The transverse-field Ising model on an 8-site fragment of the honeycomb lattice, at Γ = 1

With Pauli matrices on 8 sites, H = C − Γ Σ Xᵢ and C = Σ J ZᵢZⱼ over 7 bonds:
J = 2 on 2–5, 4–7
J = 1 on 1–3, 6–8
J = −1 on 2–3, 3–6, 6–7
Bound the lowest energy E₀.

Bounds are rounded outwards (lower ones down, upper ones up), and the values g(b) are rounded down before they are summed. Errors come from the printed bounds.

C is least, −9, in 2 configurations, such as {2,3,6,7} down. So −9 − 8×1 = −17 ≤ E₀ ≤ −9. Give each site half of its bonds' energy, of size at most ½Σ|J|. Xᵢ anticommutes with that, so E₀ ≥ −2×√(1² + 0.5²) − 2×√(1² + 1²) − 4×√(1² + 1.5²) ≥ −12.276.

No off-diagonal element is positive, so E₀ ≥ min Hψ/ψ over configurations, for any ψ > 0 (Barta). Take ψ = r^(C/2) with r = 0.663. If flipping site i raises C by 2bᵢ, then Hψ/ψ = Σ g(bᵢ) with g(b) = −b/2 − 0.663ᵇ, which is at least −1.792 at b = 3, −1.44 at 2, −1.163 at 1, −1.009 at −1, −1.275 at −2, −1.932 at −3. The worst configuration at each value of C:
C | configurations | down spins of the worst | Hψ/ψ
−9 | 2 | {2,3,6,7} | 4g(3) + 2g(2) + 2g(1) ≥ −12.374
−7 | 10 | {1,4,5} | 3g(3) + 2g(2) + 2g(1) + g(−1) ≥ −11.591
−5 | 24 | {2,3,4,6,7} | 3g(3) + g(2) + 2g(1) + g(−1) + g(−2) ≥ −11.426
−3 | 40 | {2,3,6} | 2g(3) + g(2) + 3g(1) + g(−2) + g(−3) ≥ −11.72
−1 | 52 | {1,4,5,7} | 2g(3) + g(2) + g(1) + 2g(−1) + g(−2) + g(−3) ≥ −11.412
1 | 52 | {2,3,4,7} | g(3) + g(2) + 2g(1) + g(−1) + g(−2) + 2g(−3) ≥ −11.706
3 | 40 | {1,3,4} | g(3) + g(2) + 3g(−1) + g(−2) + 2g(−3) ≥ −11.398
5 | 24 | {1,3,7} | g(2) + g(1) + 2g(−1) + g(−2) + 3g(−3) ≥ −11.692
7 | 10 | {2,5,6} | g(1) + 2g(−1) + 2g(−2) + 3g(−3) ≥ −11.527
9 | 2 | {1,3,4,7} | 2g(−1) + 2g(−2) + 4g(−3) ≥ −12.296
So Barta's bound is E₀ ≥ −12.374.

The eigenvector certifies −11.24632 ≤ E₀ ≤ −11.24631. It has mean X ≈ 0.60, and weight ≈ 0.41 on the 2 minima of C. Optimized Barta and Rayleigh bounds, with sizes counted after symmetry, and errors from that upper end relative to the 2.24631 that it gains below −9:
  log ψ ∝ C (1 parameter): −12.363 (50%) and −10.974 (12%)
  a weight per bond (4 parameters): −12.172 (41%) and −11.023 (9.9%)
  + ZᵢZⱼ at distance 2 (8 parameters): −11.593 (15%) and −11.189 (2.6%)
  + all ZᵢZⱼ (16 parameters): −11.428 (8.1%) and −11.230 (0.73%)
  + any function of each bᵢ (17 parameters): −11.367 (5.4%) and −11.235 (0.50%)
Minimizing ⟨H⟩ subject only to ⟨O†O⟩ ≥ 0 needs no enumeration. It gives −11.521 (12%; 52 moments) with O spanned by 1 and single Paulis, −11.521 (12%; 81 moments) with bond ZZ too and −11.274 (1.2%; 321 moments, 0.1 s) with all bond strings.

The two simple lower bounds at other fields, each retuned:
Γ | anticommutation ≥ | r | Barta ≥ | E₀ ≤
0.25 | −9.27 | 0.413 | −9.37 | −9.13
3 | −25.83 | 0.8507 | −25.84 | −25.07
10 | −80.58 | 0.9514 | −80.58 | −80.32